Handy–Bessis bounds for the double well x¹² + 6x⁶ − 6x⁴

A particle on the whole line has H = ½p² + V, with V = x¹² + 6x⁶ − 6x⁴ and ħ = m = 1. V has local minima of −0.820 at x ≈ ±0.786; a local maximum of 0 at x = 0. Bound the lowest level, E₀.

Bounds, including derived ones, are rounded outwards (lower ones down, upper ones up). Widths come from the printed numbers, and keep two significant digits.

The lowest state has no node, so μₜ = ∫xᵗψ dx are the moments of a positive measure. For a test function h, (H − E)h = R with
  R = −0.5h″ + (x¹² + 6x⁶ − 6x⁴ − E)h.
At E = E₀, ∫Rψ dx = 0. Taking h = xᵗ for even t gives
  μₜ₊₁₂ + 6μₜ₊₆ − 6μₜ₊₄ − Eμₜ − 0.5t(t − 1)μₜ₋₂ = 0
With μ₀ = 1, in terms of E, μ₂, μ₄, μ₆, μ₈ and μ₁₀,
  μ₁₂ = E + 6μ₄ − 6μ₆
  μ₁₄ = 1 + Eμ₂ + 6μ₆ − 6μ₈
  μ₁₆ = 6μ₂ + Eμ₄ + 6μ₈ − 6μ₁₀
  μ₁₈ = −6E − 21μ₄ + 36μ₆ + Eμ₆ + 6μ₁₀
  μ₂₀ = −6 + 6E − 6Eμ₂ + 36μ₄ − 44μ₆ + 36μ₈ + Eμ₈

Their Hankel matrix must be positive. For instance,
  μ₈μ₁₂ − μ₁₀² = Eμ₈ − μ₁₀² + 6μ₄μ₈ − 6μ₆μ₈ ≥ 0
  μ₁₀μ₁₄ − μ₁₂² = −E² + μ₁₀ − 12Eμ₄ + 12Eμ₆ + Eμ₁₀μ₂ + 6μ₁₀μ₆ − 6μ₁₀μ₈ − 36μ₄² + 72μ₄μ₆ − 36μ₆² ≥ 0
Where that fails, some h has R > 0, which the integral above forbids at E₀. At E = 0.3,
  h = x⁶ − 2.4x⁴ − 2x² + 6.3
  h″ = 30x⁴ − 28.8x² − 4
  R = x¹⁸ − 2.4x¹⁶ − 2x¹⁴ + 12.3x¹² − 20.4x¹⁰ + 2.4x⁸ + 49.5x⁶ − 52.08x⁴ + 15x² + 0.11
R is positive, with minimum 0.11 at x = 0. As h > 0 too, the local energy E + R/h exceeds E, and E₀ > 0.3 (Barta).
At E = 1.2,
  h = x⁶ − 10x⁴ + 40x² − 36
  h″ = 30x⁴ − 120x² + 80
  R = x¹⁸ − 10x¹⁶ + 40x¹⁴ − 30x¹² − 66x¹⁰ + 300x⁸ − 457.2x⁶ + 213x⁴ + 12x² + 3.2
R is positive, with minimum 3.2 at x = 0. Here h changes sign at x ≈ ±1.11. Kept only where h < 0, so that hR < 0, the test function is a trial state of energy below E, so E₀ < 1.2.
The table has the best bounds found as more moments are used, each with an exactly checked h. Diagonalization guides the search for E. The interval's width is relative to the first excitation energy, E₁ − E₀ ≈ 2.11.

moments up to | largest parity block | E₀ | width | seconds
x¹² | 4 | ≥ −0.9 | — | 0.03
x¹⁴ | 4 | ≥ −0.9 | — | 0.02
x¹⁶ | 5 | ≥ −0.5 | — | 0.03
x²⁰ | 6 | [0.41, 0.78] | 0.18 | 0.05
x²⁴ | 7 | [0.550, 0.595] | 0.021 | 0.06
x²⁸ | 8 | [0.5699, 0.5773] | 0.0035 | 0.05
x³² | 9 | [0.5720, 0.57333] | 6.3×10⁻⁴ | 0.06
x⁴⁰ | 11 | [0.572835, 0.572883] | 2.3×10⁻⁵ | 0.1

Any positive factor may multiply both the measure and the test function, which changes the recursion. With moments up to x²⁴, and factors scaled to the diagonalized state's size:

factor | E₀ | width
exp(−0.5x²) | [0.528, 0.583] | 0.026
exp(−x²) | [0.533, 0.585] | 0.025
exp(−3x²) | [0.534, 0.605] | 0.034
exp(−0.4x⁴) | [0.565, 0.582] | 0.0081
exp(−x⁴) | [0.5711, 0.586] | 0.0071
exp(−3x⁴) | [−245.3, 0.79] | 120

With the factor exp(−x⁴),
  R = −0.5h″ + 4x³h′ + (x¹² − 2x⁶ − 6x⁴ + 6x² − E)h
  μₜ₊₁₂ − 2μₜ₊₆ − 6μₜ₊₄ + 2(2t + 3)μₜ₊₂ − Eμₜ − 0.5t(t − 1)μₜ₋₂ = 0
At E = 0.51,
  h = x⁸ − 6x⁶ + 13x⁴ − 8x² + 15.3
  h′ = 8x⁷ − 36x⁵ + 52x³ − 16x
  h″ = 56x⁶ − 180x⁴ + 156x² − 16
  R = x²⁰ − 6x¹⁸ + 13x¹⁶ − 10x¹⁴ + 21.3x¹² + 48x¹⁰ − 242.51x⁸ + 278.46x⁶ − 120.43x⁴ + 17.88x² + 0.197
R is positive, with minimum 0.20 at x = 0. Also h > 0, so E₀ > 0.51.
At E = 0.65,
  h = x⁶ − 2.4x⁴ + 1.67x² − 3
  h′ = 6x⁵ − 9.6x³ + 3.34x
  h″ = 30x⁴ − 28.8x² + 3.34
  R = x¹⁸ − 2.4x¹⁶ + 1.67x¹⁴ − 5x¹² − 1.2x¹⁰ + 41.06x⁸ − 57.47x⁶ + 27.94x⁴ − 4.6855x² + 0.28
R is positive, with minimum 0.028 at x ≈ ±0.359. Here h changes sign at x ≈ ±1.50, so E₀ < 0.65.

moments up to | E₀ with this factor | width | seconds
x¹² | ≥ −2.0 | — | 0.03
x¹⁴ | [−0.3, 1.4] | 0.81 | 0.03
x¹⁶ | [0.33, 1.4] | 0.51 | 0.04
x²⁰ | [0.530, 0.63] | 0.047 | 0.04
x²⁴ | [0.5711, 0.586] | 0.0071 | 0.05
x²⁸ | [0.57239, 0.5745] | 0.0010 | 0.07
x³² | [0.57278, 0.572911] | 6.2×10⁻⁵ | 0.07
x⁴⁰ | [0.5728667, 0.5728701] | 1.6×10⁻⁶ | 0.1

E₀ is concave in the coefficient of x⁶ in V, with slope ⟨x⁶⟩. The same method gives E₀ ≥ 0.5457254 at 5.7 and E₀ ≥ 0.5986156 at 6.3. The chords to E₀ ≤ 0.5728701 at 6 put ⟨x⁶⟩ in [0.0858, 0.0905], and diagonalization gives 0.0881.

Perturbation theory about the oscillator 18x², whose lowest state is exp(−3x²), multiplies that state by 1 + h₁ + h₂ + …, with
  h₁ = (867835x² + 76790x⁴ − 98320x⁶ − 7920x⁸ − 8448x¹⁰ − 7680x¹²)/552960
Its partial sums, of the terms as rounded, compare with the best bounds on E₀ as follows.

order | energy term | sum | (sum − nearer bound)/(E₁ − E₀)
0 and 1 | ≈ 1.4306 | 1.4306 | 0.41
2 | ≈ −0.4146 | 1.0160 | 0.21
3 | ≈ −0.1998 | 0.8162 | 0.12
4 | ≈ −0.1966 | 0.6196 | 0.022
5 | ≈ 6.6439 | 7.2635 | 3.2
6 | ≈ −1321.7994 | −1314.5359 | −620

Let E* be the lowest level for odd states. With test functions x exp(−x⁴) h,
  R = −0.5h″ + (4x³ − x⁻¹)h′ + (x¹² − 2x⁶ − 6x⁴ + 10x² − E)h
  μₜ₊₁₂ − 2μₜ₊₆ − 6μₜ₊₄ + 2(2t + 5)μₜ₊₂ − Eμₜ − 0.5t(t + 1)μₜ₋₂ = 0
  μ₁₂ = E − 10μ₂ + 6μ₄ + 2μ₆
  μ₁₄ = 3 + Eμ₂ − 18μ₄ + 6μ₆ + 2μ₈
  μ₁₆ = 10μ₂ + Eμ₄ − 26μ₆ + 6μ₈ + 2μ₁₀
At E = 2.55,
  h = x⁸ − 6x⁶ + 12x⁴ − 10.5x² + 12.2
  h′ = 8x⁷ − 36x⁵ + 48x³ − 21x
  h″ = 56x⁶ − 180x⁴ + 144x² − 21
  R = x²⁰ − 6x¹⁸ + 12x¹⁶ − 12.5x¹⁴ + 18.2x¹² + 54x¹⁰ − 257.55x⁸ + 329.9x⁶ − 166.8x⁴ + 28.775x² + 0.39
R is positive, with minimum 0.13 at x ≈ ±0.705. Also h > 0, so E* > 2.55.
At E = 2.77,
  h = x⁶ − 2.7x⁴ + 2.78x² − 3.7
  h′ = 6x⁵ − 10.8x³ + 5.56x
  h″ = 30x⁴ − 32.4x² + 5.56
  R = x¹⁸ − 2.7x¹⁶ + 2.78x¹⁴ − 5.7x¹² − 0.6x¹⁰ + 44.64x⁸ − 82.25x⁶ + 58.719x⁴ − 17.7006x² + 1.909
R is positive, with minimum 0.019 at x ≈ ±0.545. Here h changes sign at x ≈ ±1.48, so E* < 2.77.
Moments up to x⁴⁰ put E* in [2.6795009, 2.6795064], and E* − E₀ in [2.1066308, 2.1066397].